Ground state of 27 particles with the inverse-cube repulsion 1/r³ on an open cylinder

27 identical classical particles lie on the cylinder ρ = 1, 0 ≤ z ≤ 1 (ρ is the distance from the z axis). Each of the 351 pairs adds v = 1/r³, with r the straight-line distance. Enclose the lowest energy E₀ over all configurations.

Bounds are rounded outwards (lower ones down, upper ones up). Gaps come from the printed bounds.

The tangent in r² at r = 1.61 gives v ≥ 0.59904 − 0.13867r² (rounded outwards). All points lie in a ball of squared radius 1.25, so Σ_pairs r² ≤ 911.25, and E₀ ≥ 83. A regular 27-gon at ρ = 1 has the distances 0.232, 0.461, 0.684, 0.898, 1.099, 1.286, 1.455, 1.604, 1.732, 1.836, 1.916, 1.97, 1.997. Unrounded, they give v = 79.9, 10.2, 3.12, 1.38, 0.753, 0.471, 0.325, 0.242, 0.192, 0.161, 0.142, 0.131, 0.126, so E₀ ≤ 2623.

The best of 600 numerical descents (point group C2v), with its particles grouped by place on the meridian, and with distances and energies from the unrounded positions:
particles | ρ | z | azimuths φ (°) | nearest r | Σv within
10 | 1 | 0 | 0 37 70 107 144 177 214 251 284 321 | 0.56 to 0.63 | 54.016
7 | 1 | 0.5 | 23 85 129 192 236 299 341 | 0.56 to 0.6 | 15.747
10 | 1 | 1 | 0 37 70 107 144 177 214 251 284 321 | 0.56 to 0.63 | 54.016
Pairs between rows add 87.448 (1 with 2), 33.591 (1 with 3), 87.448 (2 with 3). The total, verified and rounded up, gives E₀ ≤ 332.27.

Let K(x, x′) = Σ_m K_m(s, s′) cos m(φ − φ′), s being the place on the meridian. If each K_m is a positive semidefinite form in a few functions of s, then Σ_ij K, with i = j included, is a sum of squares. Subtracting it and sharing the one-body terms among the pairs gives E₀ ≥ 351 min [v − 2K(x, x′) + W(x) + W(x′)] with W = −K(x, x)/26. With functions adapted to the trial configuration above, a semidefinite program picks K at sampled positions, and the minimum is then bounded rigorously on small cells that cover all positions. Its dual, the relaxed optimum, is a pair distribution that no configuration need have. The table gives its (uncertified) particle count and mean z in zones cut midway between the rows above. Gaps are relative to 27a|v′(a)| = 454, with a = 0.563 the median nearest distance.
functions for m = 0, 1, … | relaxed optimum | lower bound | gap | seconds
3 2 2 1 1 | 13.44 at ≈0, 0.16 at 0.5, 13.4 at 1 | 163 | 37% | 4.7
4 3 3 2 2 2 1 | 11.34 at ≈0, 4.39 at 0.5, 11.27 at 1 | 252.1 | 18% | 5.6
5 4 4 4 4 3 3 3 2 1 | 10.35 at 0.01, 6.28 at 0.5, 10.37 at 0.99 | 323.02 | 2.0% | 6.7
7 6 6 6 6 5 5 5 4 4 4 3 2 1 | 9.74 at ≈0, 7.51 at 0.5, 9.75 at 1 | 328.62 | 0.80% | 9.1
9 8 8 8 8 7 7 7 7 7 6 6 5 5 5 4 3 3 2 | 9.8 at ≈0, 7.4 at 0.5, 9.8 at 1 | 329.48 | 0.61% | 12

A harmonic costs nothing on a thin ring where its own sum vanishes. On the trial's first row of 10, the unrounded angles give Σ_ij cos m(φ − φ′) = 0.01, 0.02, 0.16, 0.06, 0.02, 0.09, 1.18, 0.22, 0.65, 92.73, 1.35, 0.56, 2.04, 0.95 for m = 1 to 14. Of the best kernel's gap of 2.79 (with shares from unrounded values), 64% is the trial's Σ_ij K, led by m = 3 (22%), m = 7 (17%) and m = 4 (7%). Passing from sampled positions to whole cells loses 9%, and the rest is pairs above the minimum.

The number n of particles with 0.25 < z < 0.75 is 7 in the trial and 7.4 in the best kernel's relaxed optimum. Once n is fixed, pairs with two, one or no particles there can have separate minima. For n = 7 a new kernel gives 21 × 0.78186 + 140 × 0.9513 + 190 × 0.94819 ≥ 329.75. One more kernel is made for n = 0 to 6 together and one for n = 8 to 27 together (49 s in all), and each n takes the best bound from any kernel, the earlier ones included:
n | E, at least
0 to 4 | 337.41
5 | 334.72
6 | 331.82
7 | 329.75
8 | 330.21
9 | 332.38
10 to 27 | 334.70
Bounds above 332.27 rule out all but n = 6 to 8 for a ground state. In all, 329.75 ≤ E₀ ≤ 332.27, a gap of 0.56% against the tangent's 55%.